NH₂⁷⁺ as an unsymmetric line: a lower bound from the local energy of a Jastrow function, built term by term from a shortlist

Two electrons move around these fixed nuclei, with positions (x, y, z) in bohr:
  1: charge 7 at (0, 0, 0.001)
  2: charge 1 at (0, 0, 0.501)
  3: charge 1 at (0, 0, −0.699)
E is the ground-state energy. In atomic units, without the constant repulsion between the nuclei, H = −∇²/2 + V, where ∇ acts on the coordinates of both electrons, u is the distance between them, and V is 1/u plus the sum over electrons and nuclei of −(charge)/(distance). Write Δ for ∇².
A variational calculation with many Gaussians gives −51.631, a little above E (computed). The task is to prove a lower bound without a basis set.

Terms that are alike share a coefficient, and are written as sums:
  Σ is over all the nuclei
  Σ_A is over nucleus 1
  Σ_B is over nucleus 2
  Σ_C is over nucleus 3
  Σ_K is over the pair (1, 2), 0.50 apart
  Σ_L is over the pair (1, 3), 0.70 apart
Inside a sum, a is an electron's distance from the first nucleus and b from the second. So |∇a| = 1 and Δa = 2/a, and c = ∇a·∇b is the cosine of the angle between the directions to the two nuclei. Also r² = x² + y² + z². A term for one electron stands for its sum over both.
Terms for both electrons depend on u and, inside a sum, on the electrons' distances a₁ and a₂ from the nucleus, on Hylleraas's coordinates s = a₁ + a₂ and t = a₁ − a₂, and on the scalar product h of their positions measured from it. In those terms p = a₁a₂, and c is instead h/p, the cosine of the angle between the electrons. Then
  |∇s|² = 2, |∇t|² = 2, |∇u|² = 2, |∇h|² = (s² + t²)/2, ∇s·∇t = 0, ∇s·∇u = s(1 − c)/u, ∇s·∇h = sc, ∇t·∇u = t(1 + c)/u, ∇t·∇h = −tc, ∇u·∇h = −u, Δs = 2s/p, Δt = −2t/p, Δu = 4/u, Δh = 0.

The local energy of φ = exp(−S) is
  W = Hφ/φ = V + ΔS/2 − |∇S|²/2.
For any state ψ, integration by parts gives ⟨ψ|H − W|ψ⟩ = ∫|∇ψ − ψ∇φ/φ|²/2 ≥ 0, so E ≥ inf W (Barta's inequality). Here S must be finite inside the region. It may have cusps, but no kink across a surface, which would add a delta function to W. W is concave in the coefficients of S, so optimizing them is a convex problem with one constraint for each configuration, and only a few constraints are active. Adding a multiple of f to S changes W at the rate Δf/2 − ∇S·∇f. It can raise the best bound by at most its coefficient times the sum of these rates, weighted by the active constraints' Lagrange multipliers. Limits are for ε → 0⁺. Where W diverges, the constraint is that its leading coefficient is not negative, and the rates are those of that coefficient. The rates use the printed coefficients. Multipliers and optimized values are only computed. The multipliers add up to 1, apart from those where W diverges, and negligible ones are left out. “Proved” means that W ≥ the bound was verified for all configurations by interval arithmetic on boxes, with 1/r as a coordinate far away, and with each pole bounded through its coefficient. In six dimensions that is costly, so only the last S is proved. To keep it affordable, the optimization holds the coefficient of each pole at a nucleus above 0.084, and that of 1/u above 0.15. The proved bound is rounded down, and the gaps and the final percentage come from the printed energies.

Start with S = α Σ_A(a) + β Σ_B(a) + γ Σ_C(a), a product of orbitals on all the nuclei. W's poles at the nuclei must not be negative, so α ≥ 7, β ≥ 1 and γ ≥ 1. But far away all the ∇a are parallel, so |∇S|² tends to at least 162, and the best bound is only −81. S needs each cusp only near its own nucleus.

The first new term comes from a scan of logarithms and reciprocals of sums over the nuclei, with constants sized from the charges and the variational calculation. Every candidate in turn is added, with all the coefficients roughly optimized, and one is picked by how much of the gap to the computed E it closes, with a penalty for its length. The other candidates shown are sampled afterwards, favouring those that gain, but leaving out any that beat it or nearly tie.

Round 1. About 140 candidates are tried for a term δf, including these:
  f = ln(Σ(1/(0.1 + a²))), for which, with m for the sum, ∇m = Σ((−2a/(0.1 + a²)²)∇a), Δm = Σ(8a²/(0.1 + a²)³ − 6/(0.1 + a²)²) and Δf = Δm/m − |∇m|²/m².
  f = ln(Σ(exp(−15a))), for which, with m for the sum, ∇m = Σ((−15 exp(−15a))∇a), Δm = Σ((225 − 30/a) exp(−15a)) and Δf = Δm/m − |∇m|²/m².
  f = ln(2 Σ_A(exp(−4a)) + Σ_B(exp(−4a)) + Σ_C(exp(−4a))).
With all the coefficients optimized again:
  f | best δ | bound
  ln(Σ(1/(0.1 + a²))) | no gain (meaning under about 1% of what is left to gain)
  ln(Σ(exp(−15a))) | −0.060 | −58.7
  ln(2 Σ_A(exp(−4a)) + Σ_B(exp(−4a)) + Σ_C(exp(−4a))) | −0.40 | −54.2
Keep ln(2 Σ_A(exp(−4a)) + Σ_B(exp(−4a)) + Σ_C(exp(−4a))), so that S = α Σ_A(a) + β Σ_B(a) + γ Σ_C(a) + δ ln(2 Σ_A(exp(−4a)) + Σ_B(exp(−4a)) + Σ_C(exp(−4a))).
Refined further, the optimum has δ ≈ −0.397, γ ≈ −0.153, β ≈ −0.157 and α ≈ 5.64, and before rounding gives inf W ≈ −54.2 (computed), which leaves a gap of 2.6 to the computed E.
At the optimum, the active constraints are:
  (1) electron 1 at (0.153, 0.001, 0.108), 0.19 from nucleus 1; electron 2 at (−0.205, 0, −0.153), 0.26 from nucleus 1; u ≈ 0.44: multiplier 1
  (2) electron 1 at (ε, 0, 0.001), on nucleus 1; electron 2 at (3.1, 0, 0.4), 3.1 from nuclei 1 and 2; u ≈ 3.1: εW → α − 3.64δ − 7 (to three digits), multiplier 4.5
  (3) electron 1 at (ε, 0, 0.501), on nucleus 2; electron 2 at (0.03, 0, −0.14), 0.14 from nucleus 1; u ≈ 0.64: εW → β − 3.13δ − 1 (to three digits), multiplier 0.32

Later terms often gain nothing until others are there, so a larger search, which is not shown, first makes a shortlist. From about 300 simple terms, sized in the same way, it adds many to S, picking each to reduce the mean square of W's shortfall below a goal near the computed E. It then drops the least useful of them until nine are left, and repeats the adding and dropping twice more.
The later rounds go back to the S of round 1, and only decide in what order to add these terms, and when to stop. Each optimizes roughly with every unused one, then fully with the three that look best, and keeps the best of those. Their pairs are tried too, and the best pair is kept instead if it does clearly better and none of the three gains much alone. Only then are the pairs shown, without near-ties. A few other terms are drawn at random for comparison. They are never kept, and are left out if they nearly tie with the best of the three, or beat it.

Round 2. The shortlist has nine candidates for a term ηf, and these look best:
  f = u/(0.5 + u), Δf = 4/(u(0.5 + u)) − 8/(0.5 + u)² + 4u/(0.5 + u)³.
  f = u/(0.3 + u), Δf = 4/(u(0.3 + u)) − 8/(0.3 + u)² + 4u/(0.3 + u)³.
  f = Σ(h/(0.3 + s)³), Δf = Σ(−6hs/(p(0.3 + s)⁴) − 6sc/(0.3 + s)⁴ + 24h/(0.3 + s)⁵).
Others, for comparison:
  f = Σ_L(ab/(0.5 + a + b)), Δf = Σ_L(2a/(b(0.5 + a + b)) + 2b/(a(0.5 + a + b)) + 2c/(0.5 + a + b) − 2a(2 + c)/(0.5 + a + b)² − 2b(2 + c)/(0.5 + a + b)² + 4ab(1 + c)/(0.5 + a + b)³).
  f = ln(10 Σ_A(exp(−8a)) + Σ_B(exp(−8a)) + Σ_C(exp(−8a))).
  f = Σ(u³/(1 + s)³), Δf = Σ(24u/(1 + s)³ − 18su(1 − c)/(1 + s)⁴ − 6su³/(p(1 + s)⁴) + 24u³/(1 + s)⁵).
  f = Σ_B(t²/(1 + s + u)), Δf = Σ_B(4/(1 + s + u) − 4t²/(p(1 + s + u)) − 4t²(2 + c)/(u(1 + s + u)²) − 2st²/(p(1 + s + u)²) + 4st²(1 − c)/(u(1 + s + u)³) + 8t²/(1 + s + u)³).
With all the coefficients optimized again:
  f | rates at (1), (2), (3) | weighted sum | best η | bound
  u/(0.5 + u) | −6.4, 0, 0 | −6.4 | −0.20 | −53.18
  u/(0.3 + u) | −6.5, 0, 0 | −6.5 | −0.13 | −53.41
  Σ(h/(0.3 + s)³) | 8.6, 0, 0 | 8.6 | 0.079 | −53.71
  Σ_L(ab/(0.5 + a + b)) | −2.16, 0.583, 0 | 0.46 | 0.41 | −54.11
  ln(10 Σ_A(exp(−8a)) + Σ_B(exp(−8a)) + Σ_C(exp(−8a))) | 36.6, −7.98, −6.76 | −1.5 | no gain
  Σ(u³/(1 + s)³) | −1.8, −0.32, −0.11 | −3.3 | −0.21 | −53.87
  Σ_B(t²/(1 + s + u)) | −0.82, 0, −0.64 | −1.0 | −0.21 | −54.11
Keep u/(0.5 + u), so that S = α Σ_A(a) + β Σ_B(a) + γ Σ_C(a) + δ ln(2 Σ_A(exp(−4a)) + Σ_B(exp(−4a)) + Σ_C(exp(−4a))) + ηu/(0.5 + u).
Refined further, the optimum has η ≈ −0.202, δ ≈ −0.42, γ ≈ −0.214, β ≈ −0.229 and α ≈ 5.55, and before rounding gives inf W ≈ −53.18 (computed), which leaves a gap of 1.5.
At the optimum, the active constraints are:
  (1) electron 1 at (0.064, 0, 0.06), 0.087 from nucleus 1; electron 2 at (0.47, 0, 0.061), 0.47 from nucleus 1; u ≈ 0.41: multiplier 0.4
  (2) electron 1 at (0.068, 0, −0.047), 0.083 from nucleus 1; electron 2 at (0.372, 0, −0.169), 0.41 from nucleus 1; u ≈ 0.33: multiplier 0.38
  (3) electron 1 at (0, 0, 0.16), 0.16 from nucleus 1; electron 2 at (0, 0, −0.22), 0.22 from nucleus 1; u ≈ 0.38: multiplier 0.22
  (4) electron 1 at (ε, 0, 0.501), on nucleus 2; electron 2 at (0.03, 0, −0.14), 0.14 from nucleus 1; u ≈ 0.64: εW → β − 3.13δ − 1 (to three digits), multiplier 0.43
  (5) electron 1 at (ε, 0, 0.001), on nucleus 1; electron 2 at (3.1, 0, 0.4), 3.1 from nuclei 1 and 2; u ≈ 3.1: εW → α − 3.64δ − 7 (to three digits), multiplier 0.34

Round 3. The shortlist has eight candidates for a term ζf, and these look best:
  f = Σ(h/(0.3 + s)³).
  f = Σ(1/((0.1 + a₁²)(0.1 + a₂²))).
  f = ln(Σ(exp(−6a))), for which, with m for the sum, ∇m = Σ((−6 exp(−6a))∇a), Δm = Σ((36 − 12/a) exp(−6a)) and Δf = Δm/m − |∇m|²/m².
Others, for comparison:
  f = Σ_L(ln(0.03 + (a − b)²)), Δf = Σ_L(4(a − b)/(a(0.03 + (a − b)²)) − 4(a − b)/(b(0.03 + (a − b)²)) + 4(1 − c)/(0.03 + (a − b)²) + 8(a − b)²(c − 1)/(0.03 + (a − b)²)²).
  f = Σ_C(ln(0.5 + a)), Δf = Σ_C(2/(a(0.5 + a)) − 1/(0.5 + a)²).
  f = Σ_B(ln(1 + s)), Δf = Σ_B(2s/(p(1 + s)) − 2/(1 + s)²).
  f = ln(Σ_A(exp(−4a)) + 2 Σ_B(exp(−4a)) + Σ_C(exp(−4a))).
The rates are left out, because not all their weighted sums are reliable.
With all the coefficients optimized again:
  f | best ζ | bound
  Σ(h/(0.3 + s)³) | −0.022 | −53.11
  Σ(1/((0.1 + a₁²)(0.1 + a₂²))) | 0.00052 | −53.11
  ln(Σ(exp(−6a))) | 0.15 | −52.99
  Σ_L(ln(0.03 + (a − b)²)) | no gain
  Σ_C(ln(0.5 + a)) | no gain
  Σ_B(ln(1 + s)) | no gain
  ln(Σ_A(exp(−4a)) + 2 Σ_B(exp(−4a)) + Σ_C(exp(−4a))) | 0.035 | −53.16
Keep ln(Σ(exp(−6a))), so that S = α Σ_A(a) + β Σ_B(a) + γ Σ_C(a) + δ ln(2 Σ_A(exp(−4a)) + Σ_B(exp(−4a)) + Σ_C(exp(−4a))) + ηu/(0.5 + u) + ζ ln(Σ(exp(−6a))).
Refined further, the optimum has ζ ≈ 0.146, η ≈ −0.176, δ ≈ −0.703, γ ≈ −0.247, β ≈ −0.277 and α ≈ 5.35, and before rounding gives inf W ≈ −52.99 (computed), which leaves a gap of 1.4.
At the optimum, the active constraints are:
  (1) electron 1 at (0.077, 0, −0.016), 0.079 from nucleus 1; electron 2 at (0.437, 0, −0.076), 0.44 from nucleus 1; u ≈ 0.36: multiplier 0.61
  (2) electron 1 at (0, 0, −0.18), 0.18 from nucleus 1; electron 2 at (0, 0, 0.23), 0.23 from nucleus 1; u ≈ 0.41: multiplier 0.27
  (3) electron 1 at (0.05, 0, 0.06), 0.077 from nucleus 1; electron 2 at (0.34, 0, 0.25), 0.42 from nuclei 1 and 2; u ≈ 0.35: multiplier 0.12
  (4) electron 1 at (ε, 0, 0.501), on nucleus 2; electron 2 at (0.03, 0, −0.14), 0.14 from nucleus 1; u ≈ 0.64: εW → β − 3.13δ − 5.71ζ − 1 (to three digits), multiplier 0.021

Round 4. The shortlist has seven candidates for a term κf, and these look best:
  f = 1/(0.1 + r²), Δf = 8r²/(0.1 + r²)³ − 6/(0.1 + r²)².
  f = Σ(h/(0.3 + s)³).
  f = Σ_A(h²/(0.2 + s)⁴), Δf = Σ_A((s² + t²)/(0.2 + s)⁴ − 8h²s/(p(0.2 + s)⁵) − 16hsc/(0.2 + s)⁵ + 40h²/(0.2 + s)⁶).
One term drawn for comparison is left out, because its weighted sum of rates is unreliable.
With all the coefficients optimized again:
  f | rates at (1), (2), (3), (4) | weighted sum | best κ | bound
  1/(0.1 + r²) | −83, 79, −83, 0 | −39 | −0.0021 | −52.94
  Σ(h/(0.3 + s)³) | −10, 7.7, −11, 0 | −5.3 | −0.031 | −52.84
  Σ_A(h²/(0.2 + s)⁴) | −0.80, −1.7, −0.74, 0 | −1.0 | −0.11 | −52.91
Keep Σ(h/(0.3 + s)³), so that S = α Σ_A(a) + β Σ_B(a) + γ Σ_C(a) + δ ln(2 Σ_A(exp(−4a)) + Σ_B(exp(−4a)) + Σ_C(exp(−4a))) + ηu/(0.5 + u) + ζ ln(Σ(exp(−6a))) + κ Σ(h/(0.3 + s)³).
Refined further, the optimum has κ ≈ −0.031, ζ ≈ 0.17, η ≈ −0.213, δ ≈ −0.768, γ ≈ −0.243, β ≈ −0.276 and α ≈ 5.24, and before rounding gives inf W ≈ −52.84 (computed), which leaves a gap of 1.2.
At the optimum, the active constraints are:
  (1) electron 1 at (0.086, 0, −0.008), 0.086 from nucleus 1; electron 2 at (0.468, 0, −0.046), 0.47 from nucleus 1; u ≈ 0.38: multiplier 0.48
  (2) electron 1 at (0, 0, −0.16), 0.16 from nucleus 1; electron 2 at (0.01, 0, 0.24), 0.24 from nucleus 1; u ≈ 0.40: multiplier 0.29
  (3) electron 1 at (−0.12, 0, 0.08), 0.14 from nucleus 1; electron 2 at (0.3, 0, −0.1), 0.32 from nucleus 1; u ≈ 0.46: multiplier 0.23
  (4) electron 1 at (ε, 0, 0.001), on nucleus 1; electron 2 at (0.28, 0, 0.25), 0.37 from nucleus 1; u ≈ 0.37: εW → α − 3.64δ − 5.63ζ − 7 (to three digits), multiplier 1.5
  (5) electron 1 at (0.27, 0, −0.02), 0.27 from nucleus 1; electron 2 at (0.27 + 0.6ε, −0.8ε, −0.02 − 0.1ε), 0.27 from nucleus 1; u → 0: εW → 3.98η + 0.995 (to three digits), multiplier 0.56

Round 5. The shortlist has six candidates for a term νf, and these look best:
  f = Σ(1/((0.1 + a₁²)(0.1 + a₂²))).
  f = Σ_A(h²/(0.2 + s)⁴).
  f = u/(0.3 + u).
Others, for comparison:
  f = Σ_A(1/(0.3 + s)), Δf = Σ_A(4/(0.3 + s)³ − 2s/(p(0.3 + s)²)).
  f = Σ(u/(0.2 + s)), Δf = Σ(4/(u(0.2 + s)) − 2s(1 − c)/(u(0.2 + s)²) − 2su/(p(0.2 + s)²) + 4u/(0.2 + s)³).
  f = Σ(t²/((0.5 + s)²(0.5 + u))).
  f = Σ(ln(0.2 + s)), Δf = Σ(2s/(p(0.2 + s)) − 2/(0.2 + s)²).
With all the coefficients optimized again:
  f | rates at (1), (2), (3), (4), (5) | weighted sum | best ν | bound
  Σ(1/((0.1 + a₁²)(0.1 + a₂²))) | 240, 330, 610, 0, 0 | 350 | 0.00031 | −52.77
  Σ_A(h²/(0.2 + s)⁴) | −0.83, −1.7, −1.3, 0, 0 | −1.2 | −0.071 | −52.79
  u/(0.3 + u) | 1.7, −6.6, −6.1, 0, 6.6 | 1.2 | 0.17 | −52.70
  Σ_A(1/(0.3 + s)) | 3.3, 11, 10, −2.2, 0 | 3.8 | no gain
  Σ(u/(0.2 + s)) | 17, −25, −24, −1.1, 5.3 | −3.3 | no gain
  Σ(t²/((0.5 + s)²(0.5 + u))) | −6.1, −5.9, 1.6, −1.6, 0 | −6.7 | −0.030 | −52.77
  Σ(ln(0.2 + s)) | −5.5, −1.9, −9.2, 1.7, 0 | −2.8 | no gain
Keep u/(0.3 + u), so that S = α Σ_A(a) + β Σ_B(a) + γ Σ_C(a) + δ ln(2 Σ_A(exp(−4a)) + Σ_B(exp(−4a)) + Σ_C(exp(−4a))) + ηu/(0.5 + u) + ζ ln(Σ(exp(−6a))) + κ Σ(h/(0.3 + s)³) + νu/(0.3 + u).
Refined further, the optimum has ν ≈ 0.171, κ ≈ −0.0885, ζ ≈ 0.159, η ≈ −0.498, δ ≈ −0.718, γ ≈ −0.222, β ≈ −0.254 and α ≈ 5.36, and before rounding gives inf W ≈ −52.7 (computed), which leaves a gap of 1.1.
At the optimum, the active constraints with the largest multipliers, apart from those where W diverges, are:
  (1) electron 1 at (0.11, 0, −0.03), 0.11 from nucleus 1; electron 2 at (0.35, 0, −0.1), 0.36 from nucleus 1; u ≈ 0.25: multiplier 0.44
  (2) electron 1 at (−0.1, 0, 0.06), 0.12 from nucleus 1; electron 2 at (0.31, 0, −0.1), 0.33 from nucleus 1; u ≈ 0.44: multiplier 0.33
  (3) electron 1 at (−0.03, 0, −0.13), 0.13 from nucleus 1; electron 2 at (0.07, 0, 0.25), 0.26 from nuclei 1 and 2; u ≈ 0.39: multiplier 0.16
  (4) electron 1 at (0.04, 0, 0.09), 0.098 from nucleus 1; electron 2 at (0.15, 0, 0.27), 0.28 from nucleus 2; u ≈ 0.21: multiplier 0.07

Round 6. The shortlist has five candidates for a term τf, and these look best:
  f = Σ_L(1/(0.01 + ab)), Δf = Σ_L(−2a/(b(0.01 + ab)²) − 2b/(a(0.01 + ab)²) − 2c/(0.01 + ab)² + 2a²/(0.01 + ab)³ + 2b²/(0.01 + ab)³ + 4abc/(0.01 + ab)³).
  f = Σ(1/((0.1 + a₁²)(0.1 + a₂²))).
  f = Σ_A(h²/(0.2 + s)⁴).
Others, for comparison:
  f = ln(Σ_A(exp(−4a)) + 2 Σ_B(exp(−4a)) + Σ_C(exp(−4a))).
  f = Σ_L(ab/(0.5 + a + b)).
  f = Σ_K(b/(0.5 + a)), Δf = Σ_K(2/(b(0.5 + a)) − 2b/(a(0.5 + a)²) − 2c/(0.5 + a)² + 2b/(0.5 + a)³).
With all the coefficients optimized again:
  f | best τ | bound
  Σ_L(1/(0.01 + ab)) | −0.0000033 | −52.67
  Σ(1/((0.1 + a₁²)(0.1 + a₂²))) | 0.00014 | −52.67
  Σ_A(h²/(0.2 + s)⁴) | −0.27 | −52.49
  ln(Σ_A(exp(−4a)) + 2 Σ_B(exp(−4a)) + Σ_C(exp(−4a))) | no gain
  Σ_L(ab/(0.5 + a + b)) | no gain
  Σ_K(b/(0.5 + a)) | no gain
Keep Σ_A(h²/(0.2 + s)⁴), so that S = α Σ_A(a) + β Σ_B(a) + γ Σ_C(a) + δ ln(2 Σ_A(exp(−4a)) + Σ_B(exp(−4a)) + Σ_C(exp(−4a))) + ηu/(0.5 + u) + ζ ln(Σ(exp(−6a))) + κ Σ(h/(0.3 + s)³) + νu/(0.3 + u) + τ Σ_A(h²/(0.2 + s)⁴).
Refined further, the optimum has τ ≈ −0.267, ν ≈ 0.274, κ ≈ −0.107, ζ ≈ 0.169, η ≈ −0.643, δ ≈ −0.742, γ ≈ −0.247, β ≈ −0.273 and α ≈ 5.33, and before rounding gives inf W ≈ −52.49 (computed), which leaves a gap of 0.86.
At the optimum, the active constraints with the largest multipliers, apart from those where W diverges, are:
  (1) electron 1 at (−0.052, 0, 0.073), 0.089 from nucleus 1; electron 2 at (0.376, 0, 0.298), 0.43 from nucleus 2; u ≈ 0.48: multiplier 0.4
  (2) electron 1 at (−0.022, 0, −0.093), 0.097 from nucleus 1; electron 2 at (0.483, 0, −0.064), 0.49 from nucleus 1; u ≈ 0.51: multiplier 0.3
  (3) electron 1 at (0.08, 0, −0.09), 0.12 from nucleus 1; electron 2 at (0.19, 0, −0.19), 0.27 from nucleus 1; u ≈ 0.15: multiplier 0.17
  (4) electron 1 at (0, 0, 0.08), 0.079 from nucleus 1; electron 2 at (0, 0, −0.15), 0.15 from nucleus 1; u ≈ 0.23: multiplier 0.09

Round 7. The shortlist has four candidates for a term ξf, and these look best:
  f = 1/(0.1 + r²).
  f = Σ_A(√(0.1 + a²)), Δf = Σ_A(3/√(0.1 + a²) − a²/((0.1 + a²)√(0.1 + a²))).
  f = Σ(1/((0.1 + a₁²)(0.1 + a₂²))).
Others, for comparison:
  f = ln(Σ_A(exp(−6a)) + Σ_B(exp(−6a)) + 0.5 Σ_C(exp(−6a))).
  f = ln(0.1 Σ_A(exp(−15a)) + Σ_B(exp(−15a)) + Σ_C(exp(−15a))).
  f = ln(Σ_A(exp(−6a)) + Σ_B(exp(−6a)) + 0.2 Σ_C(exp(−6a))).
With all the coefficients optimized again:
  f | best ξ | bound
  1/(0.1 + r²) | −0.0015 | −52.45
  Σ_A(√(0.1 + a²)) | no gain
  Σ(1/((0.1 + a₁²)(0.1 + a₂²))) | no gain
  ln(Σ_A(exp(−6a)) + Σ_B(exp(−6a)) + 0.5 Σ_C(exp(−6a))) | −0.037 | −52.48
  ln(0.1 Σ_A(exp(−15a)) + Σ_B(exp(−15a)) + Σ_C(exp(−15a))) | −0.0026 | −52.48
  ln(Σ_A(exp(−6a)) + Σ_B(exp(−6a)) + 0.2 Σ_C(exp(−6a))) | −0.024 | −52.47
Some pairs, as ξf + θg:
  f | g | best ξ, θ | bound
  1/(0.1 + r²) | Σ_A(√(0.1 + a²)) | −0.0022, −0.11 | −52.43
  Σ_A(√(0.1 + a²)) | Σ(1/((0.1 + a₁²)(0.1 + a₂²))) | −0.052, 0.000022 | −52.49
  1/(0.1 + r²) | Σ(1/((0.1 + a₁²)(0.1 + a₂²))) | −0.0049, 0.00056 | −52.38
Keep 1/(0.1 + r²) and Σ(1/((0.1 + a₁²)(0.1 + a₂²))), so that S = α Σ_A(a) + β Σ_B(a) + γ Σ_C(a) + δ ln(2 Σ_A(exp(−4a)) + Σ_B(exp(−4a)) + Σ_C(exp(−4a))) + ηu/(0.5 + u) + ζ ln(Σ(exp(−6a))) + κ Σ(h/(0.3 + s)³) + νu/(0.3 + u) + τ Σ_A(h²/(0.2 + s)⁴) + ξ/(0.1 + r²) + θ Σ(1/((0.1 + a₁²)(0.1 + a₂²))).
Refined further, the optimum has θ ≈ 0.000569, ξ ≈ −0.00501, τ ≈ −0.449, ν ≈ 0.313, κ ≈ −0.112, ζ ≈ 0.218, η ≈ −0.699, δ ≈ −0.911, γ ≈ −0.234, β ≈ −0.271 and α ≈ 4.99, and before rounding gives inf W ≈ −52.38 (computed), which leaves a gap of 0.75.
At the optimum, the active constraints with the largest multipliers, apart from those where W diverges, are:
  (1) electron 1 at (−0.045, 0.006, −0.122), 0.13 from nucleus 1; electron 2 at (0.435, 0, −0.065), 0.44 from nucleus 1; u ≈ 0.48: multiplier 0.51
  (2) electron 1 at (−0.08, 0, 0.09), 0.12 from nucleus 1; electron 2 at (0.34, 0, 0.28), 0.41 from nucleus 2; u ≈ 0.46: multiplier 0.15
  (3) electron 1 at (0, 0, 0.12), 0.12 from nucleus 1; electron 2 at (0, 0, 0.27), 0.23 from nucleus 2; u ≈ 0.15: multiplier 0.15
  (4) electron 1 at (0.16, 0, −0.04), 0.17 from nucleus 1; electron 2 at (0.33, 0, −0.07), 0.34 from nucleus 1; u ≈ 0.17: multiplier 0.09

Round 8. The shortlist has two candidates for a term ωf:
  f = Σ_A(√(0.1 + a²)).
  f = Σ_L(1/(0.01 + ab)).
Others, for comparison:
  f = Σ_B(t²u/(0.3 + s)³), Δf = Σ_B(4t²(2 + c)/(u(0.3 + s)³) + 4u/(0.3 + s)³ − 4t²u/(p(0.3 + s)³) + 6st²(c − 1)/(u(0.3 + s)⁴) − 6st²u/(p(0.3 + s)⁴) + 24t²u/(0.3 + s)⁵).
  f = Σ_B(u/(0.3 + s)), Δf = Σ_B(4/(u(0.3 + s)) − 2s(1 − c)/(u(0.3 + s)²) − 2su/(p(0.3 + s)²) + 4u/(0.3 + s)³).
  f = ln(Σ_A(exp(−4a)) + 5 Σ_B(exp(−4a)) + Σ_C(exp(−4a))).
With all the coefficients optimized again:
  f | best ω | bound
  Σ_A(√(0.1 + a²)) | −0.17 | −52.29
  Σ_L(1/(0.01 + ab)) | −0.0000098 | −52.27
  Σ_B(t²u/(0.3 + s)³) | 0.046 | −52.36
  Σ_B(u/(0.3 + s)) | 0.039 | −52.37
  ln(Σ_A(exp(−4a)) + 5 Σ_B(exp(−4a)) + Σ_C(exp(−4a))) | −0.031 | −52.35
Keep Σ_L(1/(0.01 + ab)), so that S = α Σ_A(a) + β Σ_B(a) + γ Σ_C(a) + δ ln(2 Σ_A(exp(−4a)) + Σ_B(exp(−4a)) + Σ_C(exp(−4a))) + ηu/(0.5 + u) + ζ ln(Σ(exp(−6a))) + κ Σ(h/(0.3 + s)³) + νu/(0.3 + u) + τ Σ_A(h²/(0.2 + s)⁴) + ξ/(0.1 + r²) + θ Σ(1/((0.1 + a₁²)(0.1 + a₂²))) + ω Σ_L(1/(0.01 + ab)).
Refined further, the optimum has ω ≈ −0.0000101, θ ≈ 0.000439, ξ ≈ −0.00586, τ ≈ −0.37, ν ≈ 0.244, κ ≈ −0.0972, ζ ≈ 0.17, η ≈ −0.606, δ ≈ −0.745, γ ≈ −0.187, β ≈ −0.21 and α ≈ 5.26, and before rounding gives inf W ≈ −52.27 (computed), which leaves a gap of 0.64.
The search went on, but no later round gained much, so the rest of the shortlist is left unused.

With the coefficients rounded one at a time, optimizing the rest again, and with room left for the interval arithmetic,
  S = 5.24 Σ_A(a) − 0.224 Σ_B(a) − 0.2 Σ_C(a) − 0.75 ln(2 Σ_A(exp(−4a)) + Σ_B(exp(−4a)) + Σ_C(exp(−4a))) − 0.64u/(0.5 + u) + 0.17 ln(Σ(exp(−6a))) − 0.1 Σ(h/(0.3 + s)³) + 0.27u/(0.3 + u) − 0.4 Σ_A(h²/(0.2 + s)⁴) − 0.006/(0.1 + r²) + 0.0004 Σ(1/((0.1 + a₁²)(0.1 + a₂²))) − 0.00001 Σ_L(1/(0.01 + ab))
is proved to give E ≥ −52.34. Without the electrons' repulsion the energy would be −55.86 (computed), so the bound recovers about 83% of what the repulsion adds.